Glauber dynamics of a lattice gas on the triangular lattice with a site on every edge

Every site of the triangular lattice with a site on every edge (each corner site has 6 neighbours; each edge site has 2 neighbours) has a particle (●) or none (○). A configuration's weight has a factor 1/3 per bond with both ends occupied, 2 per particle on corner sites and 1/2 per particle on edge sites. At rate 1 each site is redrawn given the rest. Bound the generator's least nonzero decay rate Δ, for all large periodic systems whose sides are multiples of 6 cells.

All bounds and ranges are rounded outwards (lower limits down, upper ones up). The percentage width comes from the printed bounds.

Dobrushin's bound. A one-site difference between two coupled copies heals at rate 1. It spreads to a neighbour no faster than its influence, the total variation by which it changes that neighbour's law. So Δ ≥ 1 − Σ influence. Throughout, outside neighbours are treated as independent, even if shared or adjacent, which only adds cases. A site's law, as one neighbour (the partner) changes, with one row for each value of its odds:
other neighbours | odds ●:○ without the partner | P(●) if the partner is ●, ○ | influence (decimals rounded up)
corner site:
●●●●● | 2:243 | 2/731, 2/245 | 0.0055
●●●●○ | 2:81 | 2/245, 2/83 | 324/20335
●●●○○ | 2:27 | 2/83, 2/29 | 108/2407
●●○○○ | 2:9 | 2/29, 2/11 | 36/319
●○○○○ | 2:3 | 2/11, 2/5 | 12/55
○○○○○ | 2:1 | 2/5, 2/3 | 4/15
edge site:
● | 1:6 | 1/19, 1/7 | 12/133
○ | 1:2 | 1/7, 1/3 | 4/21
Here weighting corner and edge sites 13:9 multiplies each term by the neighbour's weight over the site's, and 1 − max((54/13)·4/21, (26/9)·4/15) gives Δ ≥ 19/91.

Pairs. Minus the generator is a sum H of projectors hₓ = 1 − (conditional average over site x), which commute unless adjacent, so H² ≥ H + Σ{h,h′} over bonds. Also {h,h′} ≥ −c(th + h′/t) for any t > 0, with c the two sites' maximal correlation given the rest. The largest distinct values:
their odds without each other | joint weights | c²
2:9, 1:6 | [[2,36], [27,162]] | 648²/(38·189·29·198) = 0.0102
2:9, 1:2 | [[2,12], [27,54]] | 216²/(14·81·29·66) = 48/2233
2:3, 1:6 | [[2,36], [9,54]] | 216²/(38·63·11·90) = 0.0197
2:3, 1:2 | [[2,12], [9,18]] | 72²/(14·27·11·30) = 16/385
2:1, 1:6 | [[2,36], [3,18]] | 72²/(38·21·5·54) = 16/665
2:1, 1:2 | [[2,12], [3,6]] | 24²/(14·9·5·18) = 16/315
So c ≤ 0.2254. Then weighting corner and edge sites 7:4 multiplies each term by the neighbour's weight over the site's, and 1 − max((24/7)·0.2254, (7/2)·0.2254) gives Δ ≥ 0.2111.

The coefficient of h may depend on the other sites, which h leaves alone. An exact check shows {h,h′} + ah + a′h′ ≥ 0 with these a, listed by the site's odds without its partner, for partner ●, ○:
corner site: 2:243 → 0.11, 0; 2:81 → 0.14, 0.01; 2:27 → 0.17, 0.02; 2:9 → 0.2, 0.05; 2:3 → 0.23, 0.1; 2:1 → 0.2, 0.11
edge site: 1:6 → 0.33, 0.17; 1:2 → 0.49, 0.33
Over its bonds, a site's a add up, for example, to 3·0.02 + 3·0.2 = 0.66 amid ●●●○○○ (corner); 4·0.05 + 2·0.23 = 0.66 amid ●●○○○○ (corner); 5·0.1 + 0.2 = 0.7 amid ●○○○○○ (corner); 6·0.11 = 0.66 amid ○○○○○○ (corner); 2·0.33 = 0.66 amid ●● (edge); 0.17 + 0.49 = 0.66 amid ●○ (edge); 2·0.33 = 0.66 amid ○○ (edge). The largest possible sum is 0.7, so Δ ≥ 0.3.

Clusters. A semidefinite program shares the products in H² among the bonds and the connected sets of k sites, so that each set's Σb{h,h′} + Σah is ≥ 0 for every boundary. Then Δ ≥ 1 − Σa, summed over the sets that contain a site.
k | shapes | boundary cases | Δ ≥ (each a constant) | Δ ≥ (each a depends on the neighbours) | unknowns in the latter | seconds
2 | 1 | 12 | 0.219 | 0.352 | 16 | 0.04
3 | 2 | 48 | 0.353 | 0.375 | 54 | 0.1
4 | 2 | 88 | 0.356 | 0.380 | 84 | 0.8
5 | 4 | 259 | 0.358 | 0.384 | 158 | 13
Without the positive products of non-neighbours, k = 5 gives 0.364.

Upper bound. Δ ≤ ⟨H²⟩/⟨H⟩ for any test function. Take Σεₓuₓ, with u = 1, 0 on ●, ○ and ε alternating in sign, of size 3:2 on corner and edge sites. With dₓ = hₓuₓ, the ratio is 1 + 2Σ_bonds Re(ε*ε′)⟨dd′⟩/Σ_sites |ε|²⟨d²⟩. Each average lies between its extremes over all boundary conditions of a surrounding patch:
patch | ⟨d²⟩ corner | ⟨d²⟩ edge | ⟨dd′⟩ | Δ ≤
8 sites (0.02 s) | 0.167 to 0.216 | 0.117 to 0.191 | 0.022 to 0.0404 | 0.627
10 sites (0.03 s) | 0.167 to 0.212 | 0.122 to 0.189 | 0.0228 to 0.0398 | 0.607
14 sites (0.05 s) | 0.167 to 0.203 | 0.131 to 0.162 | 0.0245 to 0.033 | 0.533
20 sites (1 s) | 0.169 to 0.199 | 0.14 to 0.162 | 0.0252 to 0.0306 | 0.515
Per cell, the last is 1 + (−72·0.0252)/(9·0.199 + 12·0.162). So 0.384 ≤ Δ ≤ 0.515, a width of 25% of the upper bound.